Proving Temple's hypothesis for ¹A₁, ³B₂ and ¹B₂ in He₂H₂⁴⁺ (R × 2R rectangle, R = 1.5 bohr)

Two electrons move in the continuum around fixed nuclei: He(1), H(1), H(2) and He(2) go round a rectangle, whose side He(1)–H(1) is R and whose side H(1)–H(2) is 2R, where R = 1.5. In atomic units Ĥ = h₁ + h₂ + 1/r₁₂, with h = −∇²/2 − 2/r_He(1) − 1/r_H(1) − 1/r_H(2) − 2/r_He(2). Energies omit the nuclear repulsion, 2·2/1.5 + 1/3 + 4/3 + 2·2/3.354 ≈ 5.526. The point group is C2v, with He(1) at (0, −1.50, −0.50), H(1) at (0, −1.50, 1.00), H(2) at (0, 1.50, 1.00) and He(2) at (0, 1.50, −0.50). In each of the sectors ¹A₁ (totally symmetric), ³B₂ (transforming like y) and ¹B₂, the levels are E₀ ≤ E₁ ≤ …, with each multiplet counted once. How much repulsion must a bound on E₁ keep for Temple's inequality to bound E₀?

Bounds are rounded outwards (lower ones and ρ down, upper ones up). Gaps and widths come from the printed numbers, and the gaps are rounded up.

For a normalized ψ of K symmetrized correlated Gaussians, λ = ⟨Ĥ⟩ is an upper bound and r = (Ĥ − λ)ψ is the residual. If λ < ρ ≤ E₁, then (Ĥ − E₀)(Ĥ − ρ) ≥ 0, which gives Temple's E₀ ≥ λ − ‖r‖²/(ρ − λ). Even with half its kinetic energy, h is certified to stay above −6.8. So with T the electrons' kinetic energy and any s > 0, Ĥ + c ≥ (T + s)/2 for c = 13.6 + s/2. Dividing the product by Ĥ + c discounts the residual's short wavelengths, and gives the weighted bound E₀ ≥ λ − μ(ρ + c)/(ρ − λ) for a certified μ ≥ 2⟨r|(T + s)⁻¹|r⟩. Both norms are rounded up far enough to cover the rounding of λ.

The states of h below −1.05 are counted by the eigenvalues above 1 of its Birman–Schwinger kernel. Expanding that in 1540 Sturmians, with a bound on the rest, shows that eigenvalue number 21 is at most 0.964, so there are only 20: 8×a₁ + 6×b₂ + 4×b₁ + 2×a₂. Gaussian orbitals |i⟩ approximate those, and a₂ + a₁ + b₂ + b₁ more, marked °, allow for correlation. Bounds on their residuals prove h ≥ Σ eᵢ|i⟩⟨i| − 1.05(1 − P), where P projects on all 24. These are the main ones used below, with their radius about the centre of charge, their mean inverse distance from each kind of centre (which shows where they sit) and their e:

orbital | √⟨r²⟩ | ⟨1/r_He(1)⟩ | ⟨1/r_H(1)⟩ | e
1a₁ | 1.68 | 1.11 | 0.53 | −3.718
1b₂ | 1.75 | 1.17 | 0.53 | −3.631
2a₁ | 1.90 | 0.59 | 0.72 | −2.443
2b₂ | 2.14 | 0.56 | 0.82 | −2.218
3a₁ | 1.9 | 0.60 | 0.50 | −2.107
4a₁ | 2.9 | 0.46 | 0.36 | −1.673
3b₂ | 3.2 | 0.46 | 0.37 | −1.557
7a₁ | 3.6 | 0.34 | 0.35 | −1.239
9a₁° | 2.9 | 0.76 | 0.45 | −0.893

Without repulsion a configuration has its bare energy, the sum of its e. A state with an electron outside P is only known to lie above −3.718 − 1.05 = −4.768, a ceiling on every bound from these orbitals. Bazley's projection restores part of the repulsion: by Cauchy–Schwarz, 1/r₁₂ is at least the operator that is (Q r₁₂ Q)⁻¹ on a set Q of configurations and 0 elsewhere, so that replacement lowers every level. A bound is set either by an eigenvalue of the matrix inside Q or by something left outside. Q starts from the lowest two configurations. Each later step adds the lowest one outside if that holds the bound down, and otherwise the one that gains most at that step. The first few give a certificate: with their bare energies D on a diagonal and a rounded matrix M ≥ Q r₁₂ Q, completing squares in D + M⁻¹ − x leaves as many negative ones as there are eigenvalues below x. That is done with the exact M⁻¹ and shown rounded, without terms under 0.0005, and rounding M and x can leave it a little below the table's row for the same configurations. The conclusions use each table's last row, and not these short certificates. Each table also shows how far below λ the two bounds on E₀ fall with that ρ, rounded up.

¹A₁ has 9·10/2 (a₁⊗a₁) + 7·8/2 (b₂⊗b₂) + 5·6/2 (b₁⊗b₁) + 3·4/2 (a₂⊗a₂) = 94 configurations. With K = 256 (66 s), λ = −7.0108373, ‖r‖² = 0.0755, s = 2, c = 14.6 and μ = 1.97×10⁻⁶.

added to Q | its bare energy | ρ set by | ρ | ρ − λ | Temple gap | weighted gap
nothing |  | (1b₂)² | −7.262 | −0.2511627 | no bound | no bound
(1a₁)² | −3.718 − 3.718 = −7.436 | Q's matrix | −6.948 | 0.0628373 | 1.21 | 0.0002399
(1b₂)² | −3.631 − 3.631 = −7.262 | Q's matrix | −6.443 | 0.5678373 | 0.133 | 0.0000283
1b₂ 3b₂ | −3.631 − 1.557 = −5.188 | Q's matrix | −6.436 | 0.5748373 | 0.132 | 0.0000280
1a₁ 4a₁ | −3.718 − 1.673 = −5.391 | Q's matrix | −6.426 | 0.5848373 | 0.130 | 0.0000276
1a₁ 9a₁° | −3.718 − 0.893 = −4.611 | Q's matrix | −6.420 | 0.5908373 | 0.128 | 0.0000273
1a₁ 3a₁ | −3.718 − 2.107 = −5.825 | Q's matrix | −6.416 | 0.5948373 | 0.127 | 0.0000272
all 94 |  | Q's matrix | −6.368 | 0.6428373 | 0.118 | 0.0000253

In this order it takes one configuration to lift ρ above λ. For the first three, with x = −6.443:

rows of M | rows of M⁻¹, to four decimals | diagonal of D + M⁻¹ − x
2.06  −0.96  0.07 | 0.6167  0.2829  0.0148 | −0.3763
−0.96  2.11  −0.32 | 0.2829  0.6110  0.0551 | −0.2080
0.07  −0.32  3.19 | 0.0148  0.0551  0.3187 | 1.5737

The quadratic form is about 1.574(v₃ + 0.009v₁ + 0.035v₂)² − 0.376(v₁ − 0.750v₂)² + 0.0018v₂². Outside Q nothing is below 1a₁ 2a₁ at −6.161, so E₁ ≥ −6.443, against the table's −6.436.

³B₂ has 9·7 (a₁⊗b₂) + 5·3 (b₁⊗a₂) = 78 configurations. With K = 256 (66 s), λ = −7.00092762, ‖r‖² = 0.0675, s = 5, c = 16.1 and μ = 8.71×10⁻⁷.

added to Q | its bare energy | ρ set by | ρ | ρ − λ | Temple gap | weighted gap
nothing |  | 1b₂ 2a₁ | −6.074 | 0.92692762 | 0.0729 | 0.00000943
1a₁ 1b₂ | −3.718 − 3.631 = −7.349 | 1b₂ 2a₁ | −6.074 | 0.92692762 | 0.0729 | 0.00000943
1b₂ 2a₁ | −3.631 − 2.443 = −6.074 | 1a₁ 2b₂ | −5.936 | 1.06492762 | 0.0634 | 0.00000832
1a₁ 2b₂ | −3.718 − 2.218 = −5.936 | 1b₂ 3a₁ | −5.738 | 1.26292762 | 0.0535 | 0.00000715
1b₂ 3a₁ | −3.631 − 2.107 = −5.738 | Q's matrix | −5.707 | 1.29392762 | 0.0522 | 0.00000700
1b₂ 7a₁ | −3.631 − 1.239 = −4.870 | Q's matrix | −5.703 | 1.29792762 | 0.0521 | 0.00000698
2b₂ 3a₁ | −2.218 − 2.107 = −4.325 | Q's matrix | −5.701 | 1.29992762 | 0.0520 | 0.00000697
all 78 |  | Q's matrix | −5.694 | 1.30692762 | 0.0517 | 0.00000694

Dropping the repulsion already gives ρ > λ. For the first three, with x = −5.708:

rows of M | rows of M⁻¹, to four decimals | diagonal of D + M⁻¹ − x
3.04  −0.09  −0.08 | 0.3297  0.0149  0.0134 | −1.3113
−0.09  2.53  −0.59 | 0.0149  0.4178  0.0945 | 0.0518
−0.08  −0.59  2.62 | 0.0134  0.0945  0.4034 | 0.1754

The quadratic form is about −1.311(v₁ − 0.011v₂ − 0.010v₃)² + 0.176(v₃ + 0.540v₂)² + 0.0009v₂². Outside Q nothing is below 1b₂ 3a₁ at −5.738, so E₁ ≥ −5.738.

¹B₂ has 9·7 (a₁⊗b₂) + 5·3 (b₁⊗a₂) = 78 configurations. With K = 256 (59 s), λ = −6.2783830, ‖r‖² = 0.0812, s = 2, c = 14.6 and μ = 5.23×10⁻⁶.

added to Q | its bare energy | ρ set by | ρ | ρ − λ | Temple gap | weighted gap
nothing |  | 1b₂ 2a₁ | −6.074 | 0.2043830 | 0.398 | 0.0002182
1a₁ 1b₂ | −3.718 − 3.631 = −7.349 | 1b₂ 2a₁ | −6.074 | 0.2043830 | 0.398 | 0.0002182
1b₂ 2a₁ | −3.631 − 2.443 = −6.074 | 1a₁ 2b₂ | −5.936 | 0.3423830 | 0.238 | 0.0001324
1a₁ 2b₂ | −3.718 − 2.218 = −5.936 | 1b₂ 3a₁ | −5.738 | 0.5403830 | 0.151 | 0.0000858
1b₂ 3a₁ | −3.631 − 2.107 = −5.738 | Q's matrix | −5.708 | 0.5703830 | 0.143 | 0.0000816
1b₂ 7a₁ | −3.631 − 1.239 = −4.870 | Q's matrix | −5.705 | 0.5733830 | 0.142 | 0.0000812
2b₂ 3a₁ | −2.218 − 2.107 = −4.325 | Q's matrix | −5.703 | 0.5753830 | 0.142 | 0.0000809
all 78 |  | Q's matrix | −5.698 | 0.5803830 | 0.140 | 0.0000803

Dropping the repulsion already gives ρ > λ. For the first three, with x = −5.708:

rows of M | rows of M⁻¹, to four decimals | diagonal of D + M⁻¹ − x
1.120  −0.211  −0.127 | 0.9222  0.1072  0.0802 | −0.7188
−0.211  2.418  −0.806 | 0.1072  0.4750  0.1563 | 0.1090
−0.127  −0.806  2.537 | 0.0802  0.1563  0.4478 | 0.2198

The quadratic form is about −0.719(v₁ − 0.149v₂ − 0.112v₃)² + 0.229(v₃ + 0.735v₂)² + 0.0013v₂². Outside Q nothing is below 1b₂ 3a₁ at −5.738, so E₁ ≥ −5.738.

Below, E₀ is enclosed by λ and the smallest gap. Separate Ritz calculations bound E₁ from above. The width of E₀'s enclosure is given relative to the ionization energy (the ion's ground energy, from a separate trial function, less this level's upper bound: −3.716 + 7.010 = 3.294 for ¹A₁, −3.716 + 7.000 = 3.284 for ³B₂, −3.716 + 6.278 = 2.562 for ¹B₂).

sector | leading configurations of E₀ → E₁ (uncertified) | E₀ | width | E₁ | E₁ − E₀
¹A₁ | (1a₁)² (61%) → (1b₂)² (55%) | [−7.0108626, −7.0108373] | 0.00077% | [−6.368, −6.266] | [0.642, 0.745]
³B₂ | 1a₁ 1b₂ (over 99%) → 1b₂ 2a₁ (73%) | [−7.00093456, −7.00092762] | 0.00021% | [−5.694, −5.683] | [1.306, 1.318]
¹B₂ | 1a₁ 1b₂ (91%) → 1b₂ 2a₁ (57%) | [−6.2784633, −6.2783830] | 0.0031% | [−5.698, −5.686] | [0.580, 0.593]

The second Ritz value of ψ's Gaussians, −5.643 in ¹B₂, is above E₁ and would be a false ρ. The lowest triplet is ³B₂, as the same methods give ³A₁ ≥ −5.763, ³B₁ ≥ −5.318 and ³A₂ ≥ −5.239.